The 6gδ level of OH⁸⁺ at R = 8 bohr

An electron in ℝ³ has H = −½Δ − 8/r_A − 1/r_B in atomic units, with A and B fixed 8 apart. In ξ = (r_A+r_B)/8 and η = (r_B−r_A)/8, 6gδ has axial angular momentum m = 2, one node in ξ and 2 nodes in η. We enclose the 6gδ eigenvalue E.

Bounds are rounded outwards (lower ones down, upper ones up). Gaps and percentages come from the printed numbers, unless stated otherwise.

At R = 0 the level is the 6g state of charge 9, at −9/8. 4dδ, 5fδ and 6gδ never cross, so at large R they end at −2 (n = 4 on A), −32/25 (n = 5 on A) and −8/9 (n = 6 on A), 6gδ with parabolic numbers n₁ = 1, n₂ = 2. The multipole series −8/9 − 1/R − 9/(8R²) + 261/(32R³) estimates −1.0155, without proof.

With E = −(1/32)p², 2r_Ar_B(H−E) splits into
X = −∂(ξ²−1)∂ + 4/(ξ²−1) + p²(ξ²−1) − 72ξ on ξ > 1 and Y = −∂(1−η²)∂ + 4/(1−η²) + p²(1−η²) − 56η on |η| < 1.
Let α be X's second eigenvalue, and β Y's third. Both grow with p, and they cancel at the p of 6gδ. So any p and λ with α ≥ λ ≥ −β prove E ≥ −(1/32)p², and the reverse inequalities prove the reverse.

For a lower bound take p = 5.73 and λ = −36, and put ν = 72/2p = 1200/191 and x = 11.46(ξ−1). Expand in Laguerre functions, f = x e^(−x/2) Σ cₖLₖ⁽²⁾(x), whose squared norms go as the binomials C(k+2,2). X is the diagonal 22.92(k+3/2) − ν(ν−1) − 72, plus D†D with D = x d/dx + x/2 − 1009/191, minus 22.92/(x+22.92). D†D is a sum of squares that link neighbouring k. The last term is −1 plus more squares, since f²x/(x+22.92) is the minimum of (f−d)² + xd²/22.92 over a second series d with coefficients dₖ. Dropping the squares that reach k ≥ 4 can only lower X + 36. It leaves a diagonal tail ≥ 55.8 and this form, exact in the proof and rounded here:
−35.81c₀² − 38.67c₁² + 60.18c₂² + 329.5c₃² + (4.283c₀ + 3c₁)² + 3(3.283c₁ + 4c₂)² + 6(2.283c₂ + 5c₃)² + (c₀ − d₀)² + 3(c₁ − d₁)² + 6(c₂ − d₂)² + 10(c₃ − d₃)² + 0.1309(d₀ − d₁)² + 0.5236(d₁ − d₂)² + 1.309(d₂ − d₃)².
Gaussian elimination, here and below on the exact form, gives the pivots 1.13 (d₀), −17.4 (c₀), 3.64 (d₁), 12.6 (c₁), 7.74 (d₂), 19.1 (c₂), 11.1 (d₃), 240 (c₃). Each negative one counts an eigenvalue under λ, and with one negative pivot, α ≥ −36.

On series Σ (2l+1)uₗPₗ⁽²⁾(η) of associated Legendre functions, Y − 36 has the form Σ C(l+2,4)[(2l+1)(l²+l−92)uₗ² + 56(l+3)(uₗ−uₗ₊₁)² + 32.8329(l+3)(l+4)(uₗ−uₗ₊₂)²/(2l+3)]. Dropping the squares that reach l ≥ 12 leaves a tail ≥ 64 and this symmetric 10×10 band matrix:
l | diagonal | to l+1 | to l+2 | pivot
2 | −9.288 | −280 | −140.7 | −9.29
3 | −73.90 | −1680 | −766.1 | 8367
4 | 488.0 | −5880 | −2507 | 1835
5 | 4821 | −15680 | −6365 | −12615
6 | 21757 | −35280 | −13790 | 61709
7 | 70933 | −70560 | −26768 | 65211
8 | 190211 | −129360 | −47901 | 99007
9 | 445836 | −221760 | −80488 | 174733
10 | 817131 | −360360 | – | 280933
11 | 1.099×10⁶ | – | – | 177813
With 2 negative pivots, β ≥ 36 and E ≥ −(1/32)(5.73)² ≥ −1.027.

For an upper bound keep every square, but set the coefficients with k ≥ 4 or l ≥ 12 to zero, which can only raise α and β. At p = 5.68, λ = −36.5 and ν = 450/71, X + 36.5 gives
−36.25c₀² − 40.60c₁² + 55.12c₂² + 319.1c₃² + (4.338c₀ + 3c₁)² + 3(3.338c₁ + 4c₂)² + 6(2.338c₂ + 5c₃)² + 10(1.338c₃)² + (c₀ − d₀)² + 3(c₁ − d₁)² + 6(c₂ − d₂)² + 10(c₃ − d₃)² + 0.1320(d₀ − d₁)² + 0.5282(d₁ − d₂)² + 1.320(d₂ − d₃)² + 2.641d₃²,
with pivots 1.13 (d₀), −17.3 (c₀), 3.65 (d₁), 12.0 (c₁), 7.76 (d₂), 5.53 (c₂), 13.6 (d₃), −392 (c₃), so α < −36.5. Y − 36.5 gives Σ C(l+2,4)[(2l+1)(l²+l−92.5)uₗ² + 56(l+3)(uₗ−uₗ₊₁)² + 32.2624(l+3)(l+4)(uₗ−uₗ₊₂)²/(2l+3)]:
l | diagonal | to l+1 | to l+2 | pivot
2 | −14.23 | −280 | −138.3 | −14.2
3 | −104.7 | −1680 | −752.8 | 5404
4 | 374.4 | −5880 | −2464 | 1517
5 | 4504 | −15680 | −6254 | −17276
6 | 21019 | −35280 | −13550 | 53171
7 | 69412 | −70560 | −26303 | 58734
8 | 187354 | −129360 | −47069 | 82310
9 | 440837 | −221760 | −79089 | 102478
10 | 937472 | −360360 | – | −60878
11 | 1.843×10⁶ | – | – | 7.77×10⁶
With 3 negative pivots, β < 36.5 and E < −1.008.

Keeping N Laguerre and L Legendre terms, and tuning p, gives these bounds on E. The spreads are the distances between the two bounds on α, and on β, at the true p.
N | L | α spread | β spread | lower | upper | gap/(−E) | time
0 | 0 | – | – | −4.18 | none | – | 6 ms
3 | 4 | 0.8 | 57 | −2.14 | −0.74 | 138% | 8 ms
3 | 6 | 0.8 | 28 | −1.56 | −0.91 | 64% | 8 ms
3 | 8 | 0.8 | 7 | −1.13 | −0.99 | 14% | 9 ms
4 | 10 | 0.008 | 0.5 | −1.0207 | −1.0136 | 0.70% | 8 ms
4 | 12 | 0.008 | 0.007 | −1.01450 | −1.01427 | 0.023% | 9 ms
5 | 14 | 3×10⁻⁶ | 5×10⁻⁵ | −1.01431576 | −1.01431498 | 7.7×10⁻⁵% | 9 ms
5 | 16 | 3×10⁻⁶ | 2×10⁻⁷ | −1.014315082 | −1.014315034 | 4.7×10⁻⁶% | 10 ms
The first row, with no squares, solves 10p + 36/p − 1296/p² = 109. With long cuts but one whole group of squares omitted, the bound is −1.91 without 56(1−η) (88% too low), −1.65 without p²(1−η²) (63% too low), −1.18 without D†D (16% too low) and −1.0171 without the differences of the dₖ (0.27% too low). The estimate −1.0155 was 0.12% too low.

Uncertified, the eigenfunctions of X and Y for 6gδ have ⟨ξ⟩ = 1.520, ⟨ξ²⟩ = 2.457, ⟨η⟩ = 0.414 and ⟨η²⟩ = 0.296. So ⟨1/r_A⟩ = (1/4)(1.520 + 0.414)/(2.457 − 0.296) = 0.224, ⟨1/r_B⟩ = (1/4)(1.520 − 0.414)/(2.457 − 0.296) = 0.128. Their unrounded values give ⟨−½Δ⟩ = 0.904 and, by the virial theorem, dE/dR = 0.014.

Stretching OH⁸⁺ in 6gδ, cuts that reach a gap of 0.01% before rounding give:
R | p | N | L | E
4 | 3.0 | 5 | 9 | [−1.0941, −1.0939]
8 | 5.7 | 5 | 13 | [−1.0144, −1.0143]
12 | 8.4 | 4 | 15 | [−0.97490, −0.97483]
20 | 14 | 4 | 19 | [−0.94063, −0.94058]
30 | 20 | 4 | 23 | [−0.92319, −0.92314]
60 | 40 | 3 | 33 | [−0.90591, −0.90582]